Electrons at fillings 2/9, 3/8 and 3/5 of graphene's N = 1 Landau level, with softened Coulomb repulsion

Spin-polarized electrons on the infinite plane are confined to graphene's N = 1 Landau level, with ν particles per flux quantum. Lengths are in magnetic lengths ℓ, and energies in e²/ℓ. The Coulomb law is softened over a length 1.5. The pair potential is v(r) = 1/√(r² + 2.25), with transform v̂(k) = 2π exp(−1.5k)/k. The level's form factor is F = 1 − (1/4)x, with x = k². We bound ε, the least interaction energy per particle less the uniform mean field, in this projected model.

Bounds are rounded outwards: lower ones and their terms down, and upper ones (the trial states' energies) up. Gaps and percentages come from the printed numbers.

The guiding centres Rⱼ have a structure factor s = ⟨|Σⱼ exp(ik·Rⱼ)|²⟩/N ≥ 0, averaged over angles and without the mean density's peak. Write x = k² and [f] = ∫s f exp(−x/2) dx. A particle has on average aₘ = 2ν − 2(−1)ᵐ + [Lₘ] ≥ 0 partners of relative angular momentum m, with Laguerre's Lₘ(x). The statistics make aₘ = 0 for even m. Pairs of holes can't be negative in number either, so aₘ ≥ 8 − 4/ν for odd m. With U = (1 − (1/4)x)² v̂/(4π), ε = ε₀ + [U]/2, where ε₀ = −½∫U exp(−x/2) dx = −0.22154, rounded down. Since s ≥ 0, any W ≤ U has [W] ≤ [U]. A certificate is a W whose moment the constraints bound from below. Interval arithmetic proves each inequality for all x > 0.

Those are the pair constraints. For three-fermion operators O, ⟨O†O + OO†⟩ ≥ 0 gives matrix conditions on the same unknowns. T2 is for a pair with odd m and a hole with angular momentum j about it, up to some m + j. Its diagonal is aₘ/4 + [ψ] ≥ 1, where ψ = 2(i!/(i + l)!) xˡ Lᵢ⁽ˡ⁾(x)² exp(−x/2), i = min(m, j) and l = |m − j|. T1 is for three particles, up to some total angular momentum, and starts with 3a₁ + a₃ ≥ 16 − 16/(3ν).

ν = 2/9.
W = 0.0654L₀ + 0.0365L₁ + 0.0182L₂ + 0.0083L₃ + 0.003L₄ + 0.0008L₅ = 0.1322 − 0.1138x + 0.0691x²/2 − 0.0283x³/6 + 0.007x⁴/24 − 0.0008x⁵/120 ≤ U

x | 0.5 | 1 | 1.7 | 4 | 6 | 10 | 14.3
U | 0.1874 | 0.0628 | 0.0179 | 0 | 0.0013 | 0.0031 | 0.0030
W | 0.0834 | 0.0485 | 0.0178 | −0.0042 | 0.0006 | −0.0175 | −0.0126

So [W] = 0.082 − 0.2644ν + 0.0365a₁ + 0.0083a₃ + 0.0008a₅, and ε ≥ −0.22154 + 0.01162 = −0.20992.

ν = 3/8.
W = 0.03046L₀ + 0.01458L₁ + 0.00623L₂ + 0.00218L₃ + 0.00047L₄ − 0.00009L₆ = 0.05383 − 0.03492x + 0.01424x²/2 − 0.00226x³/6 − 0.00088x⁴/24 + 0.00054x⁵/120 − 0.00009x⁶/720 ≤ U

x | 0.5 | 1 | 2.6 | 4 | 6.9 | 10 | 15.2
U | 0.1874 | 0.0628 | 0.0034 | 0 | 0.0019 | 0.0031 | 0.0029
W | 0.0381 | 0.0256 | 0.0034 | −0.0013 | 0.0019 | −0.0017 | −0.0024

So [W] ≥ 0.00412 + 0.00804a₁ + 0.00218(3a₁ + a₃ − 16/9), and ε ≥ −0.22154 + 0.00206 = −0.21948.

ν = 3/5.
W = 0.03161L₀ + 0.01526L₁ + 0.00664L₂ + 0.00252L₃ + 0.0006L₄ − 0.00009L₆ = 0.05654 − 0.03796x + 0.01645x²/2 − 0.00312x³/6 − 0.00075x⁴/24 + 0.00054x⁵/120 − 0.00009x⁶/720 ≤ U

x | 0.5 | 1 | 2.6 | 4 | 6.1 | 10 | 16.5
U | 0.1874 | 0.0628 | 0.0034 | 0 | 0.0014 | 0.0031 | 0.0027
W | 0.0395 | 0.0263 | 0.0034 | −0.0009 | 0.0013 | −0.0081 | −0.0017

So [W] ≥ 0.00229 + 0.0077(a₁ − 4/3) + 0.00252(3a₁ + a₃ − 64/9), and ε ≥ −0.22154 + 0.00114 = −0.22040.

Upper bounds come from Hartree–Fock states. Uniform occupation gives νε₀, and each density wave adds its direct energy less its exchange.

State | ν = 2/9 | ν = 3/8 | ν = 3/5
uniform occupation | −0.0492 | −0.0830 | −0.1329
stripes | −0.1739 (period 5.4) | −0.1904 (period 4.8) | −0.2020 (period 4.8)
triangular Wigner crystal | −0.1962 | −0.2015 | −0.2083 (of holes)
triangular crystal of 2-particle bubbles | −0.1691 | −0.1960 | −0.2058 (of holes)
triangular crystal of 3-particle bubbles | – | −0.1829 | −0.1986 (of holes)

Optimized lower bounds follow, first from the pair constraints up to a given m, and last with one group of them left out.

Constraints | ν = 2/9 | ν = 3/8 | ν = 3/5 | Time
s ≥ 0 alone | −0.2216 | −0.2216 | −0.2216 | –
m ≤ 1 | −0.2188 | −0.2211 | −0.2214 | 0.03 s
m ≤ 3 | −0.2121 | −0.2204 | −0.2212 | 0.04 s
m ≤ 5 | −0.2097 | −0.2201 | −0.2209 | 0.05 s
m ≤ 7 | −0.2095 | −0.2201 | −0.2209 | 0.06 s
m ≤ 11 | −0.2093 | −0.2198 | −0.2208 | 0.08 s
m ≤ 15 | −0.2092 | −0.2198 | −0.2208 | 0.1 s
m ≤ 19 | −0.2091 | −0.2198 | −0.2208 | 0.1 s
pairs and T1 to 15 | −0.2091 | −0.2194 | −0.2203 | 0.2 s
pairs and T2 to 4 | −0.2091 | −0.2198 | −0.2208 | 0.1 s
pairs and T2 to 10 | −0.2087 | −0.2170 | −0.2187 | 0.6 s
pairs and T1 to 15 and T2 to 16 | −0.2074 | −0.2162 | −0.2182 | 1.2 s
m ≤ 19 without the statistics' zeros | −0.2093 | −0.2203 | −0.2211 | –
m ≤ 19 without aₘ ≥ 0 | −0.2214 | −0.2214 | −0.2208 | –
m ≤ 19 without hole pairs | – | – | −0.2215 | –

With gaps relative to the best trial state's gain over uniform occupation:
At ν = 2/9, −0.2074 ≤ ε ≤ −0.1962 (7.6%); T1 and T2 close 13% of the gap that pairs leave.
At ν = 3/8, −0.2162 ≤ ε ≤ −0.2015 (12%); T1 and T2 close 20% of the gap that pairs leave.
At ν = 3/5, −0.2182 ≤ ε ≤ −0.2083 (13%); T1 and T2 close 21% of the gap that pairs leave.

The first amplitudes at the relaxations' optima are uncertified, and 0 means under 0.0005.

m | 1 | 3 | 5 | 7
pseudopotential Vₘ | 0.337 | 0.255 | 0.209 | 0.180
ν = 2/9: aₘ with pair constraints | 0 | 0 | 0 | 3.39
with T1 and T2 | 0 | 0 | 1.19 | 0.79
in the best trial state | 0.03 | 0.31 | 1.03 | 1.64
ν = 3/8: aₘ with pair constraints | 0 | 1.37 | 4.63 | 0.57
with T1 and T2 | 0 | 2.49 | 1.96 | 0.85
in the best trial state | 0.46 | 1.80 | 2.13 | 1.34
ν = 3/5: aₘ with pair constraints | 1.33 | 2.70 | 4.18 | 1.51
with T1 and T2 | 1.42 | 3.12 | 2.66 | 1.97
in the best trial state | 1.72 | 2.67 | 2.74 | 2.19